The curvature of the energy in N for the spin-1/2 XXZ model on a triangular prism

The bonds ⟨ij⟩ are 1–2, 1–3, 1–4, 2–3, 2–5, 3–6, 4–5, 4–6, 5–6. H = Σ J [Δ SᵢᶻSⱼᶻ − SᵢˣSⱼˣ − SᵢʸSⱼʸ], in the sector whose total Sᶻ is N below its maximum. With E(N) the lowest eigenvalue, is G = E(N + 1) + E(N − 1) − 2E(N) positive?
  (a) N = 3; J = 4; Δ = 1
  (b) N = 3; J = 4 on 1–4, 2–5, 3–6 and 8 elsewhere; Δ = 1/2
  (c) N = 3; J = 4 on 1–4, 2–5, 3–6 and 16 elsewhere; Δ = 0

Bounds are rounded outwards (lower ones down, upper ones up). Percentages come from the rounded numbers as printed.

(a) Take N = 2. No off-diagonal element is positive, so by Perron–Frobenius some ground state is nonnegative and has every symmetry. Up to the site permutations (1 5 3 4 2 6) and (1 2)(4 5), the amplitudes (with their weights) are ψ₁ on ↓↓↑↑↑↑ (6), ψ₂ on ↓↑↑↓↑↑ (3), ψ₃ on ↓↑↑↑↓↑ (6). The weight w counts the configurations that share an amplitude. H is symmetric for the squared norm Σ wψ², and ⟨H⟩ = Σ wψ(Hψ)/Σ wψ². On the amplitudes, H acts as
  (Hψ)₁ = −3ψ₁ − 4ψ₃
  (Hψ)₂ = ψ₂ − 8ψ₃
  (Hψ)₃ = −4ψ₁ − 4ψ₂ − 7ψ₃
For any positive ψ, the lowest level is a weighted average of the entry-by-entry ratios Hψ/ψ, as the overlap of ψ with that nonnegative ground state shows. So the least ratio is a lower bound (Barta), while ⟨H⟩ is an upper bound. ψ = (8, 11, 17) gives Hψ = (−92, −125, −195), with ratios of about −11.5, −11.36, −11.47. The least gives E(2) ≥ −23/2 = −11.5, and ⟨H⟩ = (−4416 − 4125 − 19890)/(384 + 363 + 1734) = −9477/827 ≤ −11.4594.

Take N = 3. The amplitudes (with their weights) are ψ₁ on ↓↓↓↑↑↑ (2), ψ₂ on ↓↓↑↓↑↑ (12), ψ₃ on ↓↓↑↑↑↓ (6). Now
  (Hψ)₁ = 3ψ₁ − 6ψ₃
  (Hψ)₂ = −7ψ₂ − 4ψ₃
  (Hψ)₃ = −2ψ₁ − 8ψ₂ − 9ψ₃
ψ = (12, 19, 34) gives Hψ = (−168, −269, −482), with ratios of about −14, −14.16, −14.18. The least gives E(3) ≥ −241/17 ≥ −14.1765, and ⟨H⟩ = (−4032 − 61332 − 98328)/(288 + 4332 + 6936) = −4547/321 ≤ −14.1651.

Take N = 4. The amplitudes (with their weights) are ψ₁ on ↓↓↓↓↑↑ (6), ψ₂ on ↓↓↑↓↓↑ (3), ψ₃ on ↓↓↑↓↑↓ (6). Now
  (Hψ)₁ = −3ψ₁ − 4ψ₃
  (Hψ)₂ = ψ₂ − 8ψ₃
  (Hψ)₃ = −4ψ₁ − 4ψ₂ − 7ψ₃
ψ = (8, 11, 17) gives Hψ = (−92, −125, −195), with ratios of about −11.5, −11.36, −11.47. The least gives E(4) ≥ −23/2 = −11.5, and ⟨H⟩ = (−4416 − 4125 − 19890)/(384 + 363 + 1734) = −9477/827 ≤ −11.4594.

Hence G ≥ −11.5 − 11.5 − 2·(−14.1651) = 5.3302 and G ≤ −11.4594 − 11.4594 − 2·(−14.1765) = 5.4342, a range of 1.9% of the uncertified numerical value 5.411. So G > 0, and at any chemical potential μ strictly between −2.6651 and 2.6651, E − μN is lower at N = 3 than at 2 or 4.

(b) Take N = 2. Up to the site permutations (1 5 3 4 2 6) and (1 2)(4 5), the amplitudes (with their weights) are ψ₁ on ↓↓↑↑↑↑ (6), ψ₂ on ↓↑↑↓↑↑ (3), ψ₃ on ↓↑↑↑↓↑ (6). Now
  (Hψ)₁ = −(13/2)ψ₁ − 4ψ₃
  (Hψ)₂ = −(1/2)ψ₂ − 16ψ₃
  (Hψ)₃ = −4ψ₁ − 8ψ₂ − (21/2)ψ₃
ψ = (13, 35, 40) gives Hψ = (−489/2, −1315/2, −752), with ratios of about −18.81, −18.79, −18.8. The least gives E(2) ≥ −489/26 ≥ −18.8077, and ⟨H⟩ = (−19071 − 138075/2 − 180480)/(1014 + 3675 + 9600) ≤ −18.7968.

Take N = 3. The amplitudes (with their weights) are ψ₁ on ↓↓↓↑↑↑ (2), ψ₂ on ↓↓↑↓↑↑ (12), ψ₃ on ↓↓↑↑↑↓ (6). Now
  (Hψ)₁ = (9/2)ψ₁ − 6ψ₃
  (Hψ)₂ = −(23/2)ψ₂ − 8ψ₃
  (Hψ)₃ = −2ψ₁ − 16ψ₂ − (15/2)ψ₃
ψ = (10, 33, 40) gives Hψ = (−195, −1399/2, −848), with ratios of about −19.5, −21.20, −21.2. The least gives E(3) ≥ −106/5 = −21.2, and ⟨H⟩ = (−3900 − 277002 − 203520)/(200 + 13068 + 9600) ≤ −21.1834.

Take N = 4. The amplitudes (with their weights) are ψ₁ on ↓↓↓↓↑↑ (6), ψ₂ on ↓↓↑↓↓↑ (3), ψ₃ on ↓↓↑↓↑↓ (6). Now
  (Hψ)₁ = −(13/2)ψ₁ − 4ψ₃
  (Hψ)₂ = −(1/2)ψ₂ − 16ψ₃
  (Hψ)₃ = −4ψ₁ − 8ψ₂ − (21/2)ψ₃
ψ = (13, 35, 40) gives Hψ = (−489/2, −1315/2, −752), with ratios of about −18.81, −18.79, −18.8. The least gives E(4) ≥ −489/26 ≥ −18.8077, and ⟨H⟩ = (−19071 − 138075/2 − 180480)/(1014 + 3675 + 9600) ≤ −18.7968.

Hence G ≥ −18.8077 − 18.8077 − 2·(−21.1834) = 4.7514 and G ≤ −18.7968 − 18.7968 − 2·(−21.2) = 4.8064, a range of 1.2% of the numerical value 4.775. So G > 0, and at any chemical potential μ strictly between −2.3757 and 2.3757, E − μN is lower at N = 3 than at 2 or 4.

(c) Take N = 2. Up to the site permutations (1 5 3 4 2 6) and (1 2)(4 5), the amplitudes (with their weights) are ψ₁ on ↓↓↑↑↑↑ (6), ψ₂ on ↓↑↑↓↑↑ (3), ψ₃ on ↓↑↑↑↓↑ (6). Now
  (Hψ)₁ = −16ψ₁ − 4ψ₃
  (Hψ)₂ = −32ψ₃
  (Hψ)₃ = −4ψ₁ − 16ψ₂ − 16ψ₃
ψ = (10, 39, 40) gives Hψ = (−320, −1280, −1304), with ratios of about −32, −32.82, −32.6. The least gives E(2) ≥ −1280/39 ≥ −32.8206, and ⟨H⟩ = (−19200 − 149760 − 312960)/(600 + 4563 + 9600) ≤ −32.6437.

Take N = 3. The amplitudes (with their weights) are ψ₁ on ↓↓↓↑↑↑ (2), ψ₂ on ↓↓↑↓↑↑ (12), ψ₃ on ↓↓↑↑↑↓ (6). Now
  (Hψ)₁ = −6ψ₃
  (Hψ)₂ = −18ψ₂ − 16ψ₃
  (Hψ)₃ = −2ψ₁ − 32ψ₂ − 4ψ₃
ψ = (4, 19, 20) gives Hψ = (−120, −662, −696), with ratios of about −30, −34.84, −34.8. The least gives E(3) ≥ −662/19 ≥ −34.8422, and ⟨H⟩ = (−960 − 150936 − 83520)/(32 + 4332 + 2400) ≤ −34.8042.

Take N = 4. The amplitudes (with their weights) are ψ₁ on ↓↓↓↓↑↑ (6), ψ₂ on ↓↓↑↓↓↑ (3), ψ₃ on ↓↓↑↓↑↓ (6). Now
  (Hψ)₁ = −16ψ₁ − 4ψ₃
  (Hψ)₂ = −32ψ₃
  (Hψ)₃ = −4ψ₁ − 16ψ₂ − 16ψ₃
ψ = (10, 39, 40) gives Hψ = (−320, −1280, −1304), with ratios of about −32, −32.82, −32.6. The least gives E(4) ≥ −1280/39 ≥ −32.8206, and ⟨H⟩ = (−19200 − 149760 − 312960)/(600 + 4563 + 9600) ≤ −32.6437.

Hence G ≥ −32.8206 − 32.8206 − 2·(−34.8042) = 3.9672 and G ≤ −32.6437 − 32.6437 − 2·(−34.8422) = 4.397, a range of 9.9% of the numerical value 4.325. So G > 0, and at any chemical potential μ strictly between −1.9836 and 1.9836, E − μN is lower at N = 3 than at 2 or 4.